How much frustration a ferromagnet on the pendant-spin Cairo pentagonal lattice survives, J = (−1, J₂, −0.5, −1)

Spins 1/2 sit on the infinite Cairo pentagonal lattice with one extra site hanging from every site. Its 2D cell has twelve sites (A1, A2, B1 to B4, C1, C2, D1 to D4), and B3(1,0) is B3 shifted by (1,0) cells. Each cell's 16 bonds form four symmetry classes:
class 1, J₁ = −1: A1–B1, A1–B2, A1–B3(1,0), A1–B4, A2–B1(0,1), A2–B2(−1,1), A2–B3, A2–B4 (making a connected net)
class 2, J₂ > 0: B1–B3, B2–B4(0,−1) (making dimers)
class 3, J₃ = −0.5: A1–C1, A2–C2 (to the pendant sites, making dimers)
class 4, J₄ = −1: B1–D3, B2–D4, B3–D1, B4–D2 (to the pendant sites, making dimers)
H = Σ J Sᵢ·Sⱼ counts each bond once, with ħ = 1. Bound J₂*, the largest J₂ at which the fully polarized state is a ground state.

Bounds are rounded outwards (lower ones down, upper ones up), and a tiny safety margin can shift even round values. Gaps and percentages come from the printed bounds.

Let p₁, p₂, p₃, p₄ average the singlet projector Π = 1/4 − S·S by class. A cell's energy exceeds the polarized state's by 8p₁ − 2J₂p₂ + p₃ + 4p₄. Three spins obey aΠ₁₂ + bΠ₂₃ ≥ Π₁₃/(1/a + 1/b) for a, b > 0, like conductances in series. The path B1–A2(0,−1)–B2(−1,0)–A1(−1,0)–B3 spans a class-2 bond. Sharing each ferromagnetic coupling among that path's symmetry copies gives 1 to each of its four class-1 bonds. So J₂* ≥ 1/(4 × 1) = 1/4.

To test a magnon, tilt the spins by small angles proportional to u = 1, 1, 0, 2, 0, 2, 1, 1, 0, 2, 0, 2 on A1, A2, B1, B2, B3, B4, C1, C2, D1, D2, D3, D4, changing sign with each step along the first or second axis. A bond's Π is then proportional to (Δu)², and by class Σ(Δu)² is 8 × 1² = 8, 16, 0 and 0. So J₂* ≤ 8/16 = 1/2 = 0.5.

Each of these optimized states lies below the polarized one for J₂ over its entry, by interval arithmetic.
state | J₂* ≤
24 unentangled spins, repeated by (1,1) (1,−1), with p₂ = 0.24 | 0.536
one 16-site, one 6-site and two 1-site clusters, repeated by (1,1) (1,−1), with p₂ = 0.64 | 0.509
one 16-site, one 6-site and two 1-site clusters joined by three 4-site gates, repeated by (1,1) (1,−1), with p₂ = 0.65 | 0.497
A search for compact bound states of two, three or four magnons found none that beats one magnon.

Spread the coefficients of 8p₁ − 2J₂p₂ + p₃ + 4p₄ over a cluster to make an operator W, perhaps with added terms whose weights cancel over equivalent places. If W ≥ 0, then summing its symmetry copies shows that no state lies below the polarized one, so J₂* ≥ J₂. Here are five of 38 clusters tried with tuned weights, each the best trade-off of bound and simplicity in its size range, except IV, picked as a weaker contrast:
I, B1 with three of its four neighbours and four further sites: B1, D3, A1, A2(0,−1), B2, B4(0,−1), C1, C2(0,−1)
II, B1 with its four neighbours and six further sites: B1, B3, D3, A1, A2(0,−1), B4, B2(−1,0), A2, A1(−1,0), C1, C2(0,−1)
III, D1 with its one neighbour and eleven further sites: D1, B3, B1, A2, A1(−1,0), B4, B2(−1,0), A1, A2(0,−1), B4(−1,0), B2(−1,1), C1, C2(0,−1)
IV, a pentagon with eight of its twelve neighbours: A1, B1, B3, A2, B4, D1, D3, C1, C2, A1(−1,0), A2(0,−1), B2, B2(−1,1)
V, B1 with its four neighbours and nine further sites: B1, B3, D3, D1, A1, A2(0,−1), B4, B2(−1,0), A2, A1(−1,0), B2, B4(0,−1), C1, C2(0,−1)
The table has the best J₂ at which a search by Newton's method certified each, to 0.001, with the number of free weights in brackets.
cluster | sites | equal weights | tuned weights | added pair terms | added four-site terms | gap relative to 0.497 | seconds
I | 8 | 0.249 | 0.249 (1) | 0.249 (2) | none free | 50% | 0.6
II | 11 | 0.249 | 0.249 (3) | 0.387 (10) | 0.393 (61) | 21% | 14
III | 13 | 0.228 | 0.308 (5) | 0.401 (14) | not run | 19% | 5
IV | 13 | 0.124 | 0.249 (3) | 0.404 (13) | not run | 19% | 6
V | 14 | 0.228 | 0.311 (6) | 0.410 (21) | not run | 18% | 13

At J₂ = 0.31, number the sites of V from 1 to 14 and share out these weights evenly:
Π, class 1, total 8: 2.195 over 1–5, 1–6; 1.344 over 2–9, 2–10; 1.315 over 5–7, 6–8; 1.826 over 5–11, 6–12; 1.32 over 7–9, 8–10
Π, class 2, total −0.62: −0.366 over 1–2; −0.254 over 11–12
Π, class 3, total 1: 1 over 5–13, 6–14
Π, class 4, total 4: 2.554 over 1–3; 1.446 over 2–4
Interval Cholesky factorization proves W ≥ 0.00062 outside the polarized multiplet, where it vanishes, so J₂* ≥ 0.31. The table's 0.311 comes from a separate certificate at that J₂, with the weights tuned to seven decimals.

The best lower bound is the table's entry for V with added pair terms, whose certificate isn't printed. So 0.410 ≤ J₂* ≤ 0.497. Cluster V closes 65% of the distance from 0.25 to 0.497.